CN¹²⁺ at a bond length of 0.15: a lower bound from the local energy, built term by term

An electron moves around two fixed nuclei on the z axis: A, of charge 7, at z = −0.075, and B, of charge 6, at z = 0.075. Its distances are a from A and b from B. E is the ground-state energy. In atomic units, without the constant Coulomb energy between A and B,
  H = −∇²/2 + V, with V = −7/a − 6/b.
A large variational calculation gives E ≈ −61.9902 (computed), and the continuum starts at 0. The task is to prove a lower bound without a basis set.

The configurations are |a − b| ≤ 0.15 ≤ a + b. Let c = (a² + b² − 0.0225)/(2ab), the cosine of the angle between the directions to A and B. The lowest state is unique and has no nodes, so it is a function of a and b. With Δ = ∇²,
  |∇a|² = 1, |∇b|² = 1, ∇a·∇b = c, Δa = 2/a, Δb = 2/b.

The local energy of φ = exp(−S) is
  W = Hφ/φ = V + ΔS/2 − |∇S|²/2.
For any state ψ of this form, integration by parts gives ⟨ψ|H − W|ψ⟩ = ∫|∇ψ − ψ∇φ/φ|²/2 ≥ 0, so E ≥ inf W (Barta's inequality). Here S must be finite inside the region. It may have cusps, but no kink across a surface, which would add a delta function to W. W is concave in the coefficients of S, so optimizing them is a convex problem with one constraint for each configuration, and only a few constraints are active. Adding a multiple of f to S changes W at the rate Δf/2 − ∇S·∇f. It can raise the best bound by at most its coefficient times the sum of these rates, weighted by the active constraints' Lagrange multipliers. Limits are for ε → 0⁺. Where W diverges, the constraint is that its leading coefficient is not negative, and the rates are those of that coefficient. The rates use the printed coefficients. Multipliers and optimized values are only computed. The multipliers add up to 1, apart from those where W diverges, and negligible ones are left out. “Proved” means that W ≥ the bound, with its denominators cleared, was verified rigorously for all configurations by Bernstein subdivision. Proved bounds are rounded down, and the gaps and their percentages come from the bounds and E as printed.

Start with S = αa + βb, for which
  W = (α − 7)/a + (β − 6)/b − α²/2 − β²/2 − αβc.
With β = 6 and α = 7, E ≥ −85 is proved, which leaves a gap of 23 to the computed E.
At the optimum, the active constraints are:
  (1) a = 0.2, b = 0.35 (on the axis, on the side of A): W = −α²/2 − αβ − β²/2 + 5α + 20β/7 − 365/7, multiplier 1
  (2) a = 0.15 + ε, b = ε (at B): εW → β − 6, multiplier 10
  (3) a = ε, b = 0.15 + ε (at A): εW → α − 7, multiplier 8
Constraint (1) lies on a = b − 0.15, where
  W = (β − 6)/b − (α + β)²/2 + 20(α − 7)/(20b − 3).

Each new term comes from a scan of simple ones, with constants sized from the variational wave function. Every candidate in turn is added, with all the coefficients roughly optimized, and one is picked by how much of the gap it closes, with a penalty for a long Δf. The other candidates shown are sampled afterwards, favouring those that gain, but leaving out any that beat it or nearly tie. Pairs of the candidates shown are tried too, though some may be skipped. A pair is kept only if it looks clearly better than those tried that include the term picked and have no tiny coefficient. The search also tries dropping a term that it added earlier, or changing any constant in it. These tries are reported only when they are adopted.

Round 1. About 20 candidates are tried for a term γf, including these:
  f = ln(0.02 + (a − b)²), Δf = 4(a − b)/(a(0.02 + (a − b)²)) − 4(a − b)/(b(0.02 + (a − b)²)) + 4(1 − c)/(0.02 + (a − b)²) + 8(a − b)²(c − 1)/(0.02 + (a − b)²)².
  f = ln(a + b), Δf = 2/(a(a + b)) + 2/(b(a + b)) − 2(1 + c)/(a + b)².
  f = (a − b)³, Δf = −6a²/b + 30a + 6b²/a − 30b − 12ac + 12bc.
  f = (a − b)²/(0.02 + (a − b)²), Δf = (9 − 2550a² + 5100ab − 2550b² + 20000a⁴ − 80000a³b + 120000a²b² − 80000ab³ + 20000b⁴)/(4ab(1 + 50a² − 100ab + 50b²)³).
With all the coefficients optimized again:
  f | rates at (1), (2), (3) | weighted sum | best γ | bound
  ln(0.02 + (a − b)²) | −15, −7.1, −7.1 | −140 | −0.17 | −67.4
  ln(a + b) | −40, 6.7, 6.7 | 81 | no gain (meaning under about 1% of what is left to gain)
  (a − b)³ | 0.145, −0.0675, 0.0675 | 0.01 | no gain
  (a − b)²/(0.02 + (a − b)²) | −7.1, −3.3, −3.3 | −67 | −0.25 | −72.4
Keep ln(0.02 + (a − b)²), so that S = αa + βb + γ ln(0.02 + (a − b)²).
With γ = −0.172, β = 5 and α = 6, E ≥ −67.6 is proved, which leaves a gap of 5.6.
At the optimum, the active constraints are:
  (1) a = 0.131, b = 0.134 (on the side of A): multiplier 0.57
  (2) a = 0.06, b = 0.21 (on the axis, on the side of A): multiplier 0.23
  (3) a = 0.21, b = 0.06 (on the axis, on the side of B): multiplier 0.2
Constraint (3) lies on a = 0.15 + b, where
  W = (17β − 120γ − 102)/(17b) − (α + β)²/2 + 20(17α + 120γ − 119)/(17(3 + 20b)).

Round 2. About 20 candidates are tried for a term δf, including these:
  f = ln(0.2 + a² + b²), Δf = (249 + 400a² + 400b²)/(4(1 + 5a² + 5b²)²).
  f = a², Δf = 6. It makes ε²W → −2δ² at a = 1/ε + 0.15, b = 1/ε, so δ = 0.
  f = (a − b)⁶, Δf = 12(a − b)⁵/a − 12(a − b)⁵/b + 60(1 − c)(a − b)⁴.
  f = ln(0.1 + ab), Δf = 2a/(b(0.1 + ab)) + 2b/(a(0.1 + ab)) + 2c/(0.1 + ab) − a²/(0.1 + ab)² − b²/(0.1 + ab)² − 2abc/(0.1 + ab)².
  f = ln(a² + b²), Δf = 12/(a² + b²) − 4a²/(a² + b²)² − 4b²/(a² + b²)² − 8abc/(a² + b²)².
  f = (a − b)³.
With all the coefficients optimized again:
  f | rates at (1), (2), (3) | weighted sum | best δ | bound
  ln(0.2 + a² + b²) | 6.9, −2.1, −2.1 | 3.0 | 0.22 | −66.8
  (a − b)⁶ | 0.0000000016, −0.0054, −0.0054 | −0.0023 | −1800 | −65.0
  ln(0.1 + ab) | 1.5, 13, 13 | 6.4 | 0.26 | −65.9
  ln(a² + b²) | −19, −63, −63 | −38 | −0.014 | −67.0
  (a − b)³ | −0.012, 0.80, −0.80 | 0.017 | no gain
Keep (a − b)⁶, so that S = αa + βb + γ ln(0.02 + (a − b)²) + δ(a − b)⁶.
With δ = −2000, γ = −0.132, β = 4.8 and α = 5.87, E ≥ −65.1 is proved, which leaves a gap of 3.1.
At the optimum, the active constraints are:
  (1) a = 0.134, b = 0.137 (on the side of A): multiplier 0.49
  (2) a = 0.072, b = 0.199 (on the side of A): multiplier 0.28
  (3) a = 0.201, b = 0.072 (on the side of B): multiplier 0.23

Round 3. Try other constants in the term ln(0.02 + (a − b)²), written as ln((a − b)² + k):
  k = 0.003: −69.02
  k = 0.01: −66.15
  k = 0.05: −64.09
  k = 0.1: −63.80
Keep k = 0.1, so that S = αa + βb + γ ln(0.1 + (a − b)²) + δ(a − b)⁶.
With δ = −500, γ = −0.56, β = 4.7 and α = 5.77, E ≥ −63.85 is proved, which leaves a gap of 1.9.
At the optimum, the active constraints are:
  (1) a = 0.129, b = 0.144 (on the side of A): multiplier 0.55
  (2) a = 0.077, b = 0.198 (on the side of A): multiplier 0.26
  (3) a = 0.204, b = 0.07 (on the side of B): multiplier 0.19

Round 4. About 20 candidates are tried for a term ηf, including these:
  f = b²/(0.5 + b), Δf = 6/(0.5 + b) − 6b/(0.5 + b)² + 2b²/(0.5 + b)³.
  f = b²/(0.2 + b), Δf = 6/(0.2 + b) − 6b/(0.2 + b)² + 2b²/(0.2 + b)³.
  f = 1/(a + b), Δf = −9/(200ab(a + b)³).
  f = ln(0.1 + ab).
With all the coefficients optimized again:
  f | rates at (1), (2), (3) | weighted sum | best η | bound
  b²/(0.5 + b) | 0.95, −1.0, 2.4 | 0.72 | 1.0 | −63.33
  b²/(0.2 + b) | 1.0, −2.1, 4.1 | 0.78 | 0.51 | −63.50
  1/(a + b) | 140, 170, 180 | 160 | 0.0063 | −62.93
  ln(0.1 + ab) | 1.6, 7.3, 9.9 | 4.7 | 0.30 | −62.52
Keep ln(0.1 + ab), so that S = αa + βb + γ ln(0.1 + (a − b)²) + δ(a − b)⁶ + η ln(0.1 + ab).
With η = 0.3, δ = −500, γ = −0.48, β = 4.29 and α = 5.364, E ≥ −62.54 is proved, which leaves a gap of 0.55.
At the optimum, the active constraints are:
  (1) a = 0.29, b = 0.152 (on the side of B): multiplier 0.49
  (2) a = 0.093, b = 0.11 (on the side of A): multiplier 0.31
  (3) a = 0.052, b = 0.166 (on the side of A): multiplier 0.17
  (4) a = 0.18, b = 0.05 (on the side of B): multiplier 0.03

Round 5. About 20 candidates are tried for a term ζf, including these:
  f = ln(0.02 + (a − b)²).
  f = a². It makes ε²W → −2ζ² at a = 1/ε + 0.15, b = 1/ε, so ζ = 0.
  f = (a − b)⁵, Δf = 10(a − b)⁴/a − 10(a − b)⁴/b + 40(1 − c)(a − b)³.
  f = 1/(a + b).
  f = ln(a² + b²).
  f = ln(0.01 + ab), Δf = 2a/(b(0.01 + ab)) + 2b/(a(0.01 + ab)) + 2c/(0.01 + ab) − a²/(0.01 + ab)² − b²/(0.01 + ab)² − 2abc/(0.01 + ab)².
  f = ln(a + b).
With all the coefficients optimized again:
  f | rates at (1), (2), (3), (4) | weighted sum | best ζ | bound
  ln(0.02 + (a − b)²) | −21.6, 104, −71.1, −96.8 | 6.7 | 0.011 | −62.47
  (a − b)⁵ | −0.0035, −0.00011, −0.0068, −0.0062 | −0.0031 | −21 | −62.48
  1/(a + b) | 100, −36, 61, 120 | 52 | 0.0014 | −62.46
  ln(a² + b²) | −63, 110, 15, −18 | 5.2 | 0.0040 | −62.51
  ln(0.01 + ab) | −55, 25, 65, 68 | −6.1 | −0.011 | −62.49
  ln(a + b) | −34, 30, 17, 3.6 | −4.4 | −0.024 | −62.43
Keep ln(a + b), so that S = αa + βb + γ ln(0.1 + (a − b)²) + δ(a − b)⁶ + η ln(0.1 + ab) + ζ ln(a + b).
With ζ = −0.024, η = 0.2, δ = −500, γ = −0.5, β = 4.485 and α = 5.564, E ≥ −62.45 is proved, which leaves a gap of 0.46.
At the optimum, the active constraints are:
  (1) a = 0.266, b = 0.131 (on the side of B): multiplier 0.51
  (2) a = 0.071, b = 0.189 (on the side of A): multiplier 0.23
  (3) a = 0.084, b = 0.101 (on the side of A): multiplier 0.15
  (4) a = 0.065, b = 0.085 (between A and B, on the side of A): multiplier 0.08
  (5) a = 0.113, b = 0.234 (on the side of A): multiplier 0.03

Round 6. Try other constants in the term ln(0.1 + ab), written as ln(k + ab):
  k = 0.02: −62.59
  k = 0.05: −62.59
  k = 0.3: −62.34
  k = 0.5: −62.38
Keep k = 0.3, so that S = αa + βb + γ ln(0.1 + (a − b)²) + δ(a − b)⁶ + η ln(0.3 + ab) + ζ ln(a + b).
With ζ = −0.04, η = 0.28, δ = −500, γ = −0.525, β = 4.67 and α = 5.746, E ≥ −62.36 is proved, which leaves a gap of 0.37.
At the optimum, the active constraints are:
  (1) a = 0.08, b = 0.2 (on the side of A): multiplier 0.3
  (2) a = 0.209, b = 0.075 (on the side of B): multiplier 0.21
  (3) a = 0.126, b = 0.141 (on the side of A): multiplier 0.2
  (4) a = 0.443, b = 0.305 (on the side of B): multiplier 0.18
  (5) a = 0.0675, b = 0.0825 (between A and B, on the side of A): multiplier 0.11

Round 7. About 19 candidates are tried for a term κf, including these:
  f = ln(0.02 + (a − b)²).
  f = (a − b)⁵.
  f = (a − b)²/(0.02 + (a − b)²).
  f = ln(0.1 + ab).
  f = b²/(0.2 + b).
One more from the sample is left out, because its weighted sum of rates is unreliable.
With all the coefficients optimized again:
  f | rates at (1), (2), (3), (4), (5) | weighted sum | best κ | bound
  ln(0.02 + (a − b)²) | −44, −58, 61, −7.0, 190 | 6.5 | 0.015 | −62.26
  (a − b)⁵ | −0.0019, −0.0064, −0.000042, −0.0011, −0.00014 | −0.0021 | −20 | −62.32
  (a − b)²/(0.02 + (a − b)²) | −33, −34, 59, −3.9, 190 | 15 | 0.0074 | −62.27
  ln(0.1 + ab) | 6.5, 7.9, 2.3, −26, 9.6 | 0.45 | 0.046 | −62.33
  b²/(0.2 + b) | −2.1, 3.6, 1.3, −6.0, 8.5 | 0.24 | no gain
Keep ln(0.02 + (a − b)²), so that S = αa + βb + γ ln(0.1 + (a − b)²) + δ(a − b)⁶ + η ln(0.3 + ab) + ζ ln(a + b) + κ ln(0.02 + (a − b)²).
With κ = 0.015, ζ = −0.04, η = 0.28, δ = −300, γ = −0.5875, β = 4.671 and α = 5.734, E ≥ −62.27 is proved, which leaves a gap of 0.28.

In all, S = 5.734a + 4.671b − 0.5875 ln(0.1 + (a − b)²) − 300(a − b)⁶ + 0.28 ln(0.3 + ab) − 0.04 ln(a + b) + 0.015 ln(0.02 + (a − b)²)
gives E ≥ −62.27. The gap is 1.2% of the first one, and 0.45% of the binding energy. Optimized, all the terms give −62.26, and leaving out one that was added earlier would give:
  without ln(0.1 + (a − b)²): −63.53
  without (a − b)⁶: −62.51
  without ln(0.3 + ab): −62.50
  without ln(a + b): −62.63